The Neumann gap of a polyomino of 18 squares

· A B C D E
· F G H I ·
J K L M N ·
O P Q R · ·

With ∂ψ/∂n = 0 on the boundary of these 18 unit squares, the continuum −∇² has λ₁ = 0. Bound λ₂. Where is its eigenfunction steepest?

Bounds are rounded outwards (lower ones down, upper ones up). Widths come from the printed bounds.

Let m be the mean of ψ on a square. Over adjacent pairs, Σ(m − m′)² ≤ ∫|∇ψ|², and the variance within the squares is at most ∫|∇ψ|²/π². Adding the variances between and within them gives 1/λ₂ ≤ 1/a + 1/π², where a is the gap of the squares' graph Laplacian.

Dropping AF, CH, DI, KL, LM, MN, OP, PQ and QR leaves a tree. Join every pair of squares by its path. By Cauchy–Schwarz, 18/a is at most the largest total length of the paths through one link.

link | smaller side | sizes | each side's summed distances to it | total length
FG | FJKOP | 5, 13 | 8, 26 | 5×13 + 13×8 + 5×26 = 299
BG | ABCDE | 5, 13 | 7, 27 | 5×13 + 13×7 + 5×27 = 291
GH | HIMNR | 5, 13 | 6, 28 | 5×13 + 13×6 + 5×28 = 283
FK | JKOP | 4, 14 | 4, 39 | 4×14 + 14×4 + 4×39 = 268
BC | CDE | 3, 15 | 3, 41 | 3×15 + 15×3 + 3×41 = 213
CD | DE | 2, 16 | 1, 56 | 2×16 + 16×1 + 2×56 = 160
JK | JO | 2, 16 | 1, 54 | 2×16 + 16×1 + 2×54 = 156
HI | IN | 2, 16 | 1, 44 | 2×16 + 16×1 + 2×44 = 136
HM | MR | 2, 16 | 1, 44 | 2×16 + 16×1 + 2×44 = 136
GL | LQ | 2, 16 | 1, 36 | 2×16 + 16×1 + 2×36 = 120
DE | E | 1, 17 | 0, 72 | 17 + 72 = 89
JO | O | 1, 17 | 0, 70 | 17 + 70 = 87
IN | N | 1, 17 | 0, 60 | 17 + 60 = 77
MR | R | 1, 17 | 0, 60 | 17 + 60 = 77
KP | P | 1, 17 | 0, 56 | 17 + 56 = 73
LQ | Q | 1, 17 | 0, 52 | 17 + 52 = 69
AB | A | 1, 17 | 0, 46 | 17 + 46 = 63

So a ≥ 18/299 and λ₂ ≥ 0.0598. The full Laplacian has the diagonal (2, 3, 3, 3, 1, 3, 4, 4, 3, 2, 4, 4, 4, 2, 2, 3, 3, 2). With 0.303 taken off it, the pivots are 1.70, 2.11, 2.22, 2.25, 0.252, 1.89, 2.07, 1.93, −0.366, 1.70, 3.90, 4.95, 4.74, 2.21, 0.964, 0.678, 0.391, 0.074. Only I's is negative, so a > 0.303 and λ₂ ≥ 0.293. From above, try a bilinear ψ with these corner values:

  ·  −2   1   7  14  21  23
  ·  −4  −1   5  12  18  24
−18 −12  −6   1   8  10   ·
−18 −16 −10  −3   3   8   ·
−19 −17 −11  −5  −3   ·   ·

Summed from A to R, ∫|∇ψ|² = (78 + 240 + 318 + 292 + 118 + 384 + 376 + 390 + 328 + 136 + 312 + 390 + 376 + 156 + 30 + 222 + 268 + 208)/6 = 2311/3, ∫ψ² = (120 + 444 + 3408 + 9652 + 16696 + 1380 + 190 + 1716 + 5344 + 9280 + 4512 + 924 + 370 + 1968 + 11040 + 6672 + 2026 + 244)/36 = 37993/18 and ∫ψ = −1. Without its mean, ψ gives λ₂ ≤ 0.365. On triangles of diameter h, Crouzeix–Raviart elements with Liu's correction, and conforming linear ones, give these lower and upper bounds:

h | edges | lower | upper | width/upper | time
1 | 118 | 0.320 | 0.363 | 12% | 10 ms
1/2 | 452 | 0.332 | 0.348 | 4.6% | 20 ms
1/4 | 1768 | 0.3363 | 0.3419 | 1.6% | 40 ms
1/8 | 6992 | 0.3378 | 0.3400 | 0.65% | 0.3 s (also bounding λ₃ to λ₆)

As the last mesh also gives λ₃ ≥ 0.727, the level is simple. An accurate trial state spends these percentages of its kinetic energy in each square, uncertified:

· 2 5 7 7 3
· 7 8 8 7 ·
3 8 8 9 4 ·
1 4 5 4 · ·

H, K and M take 25% of it, on 17% of the area.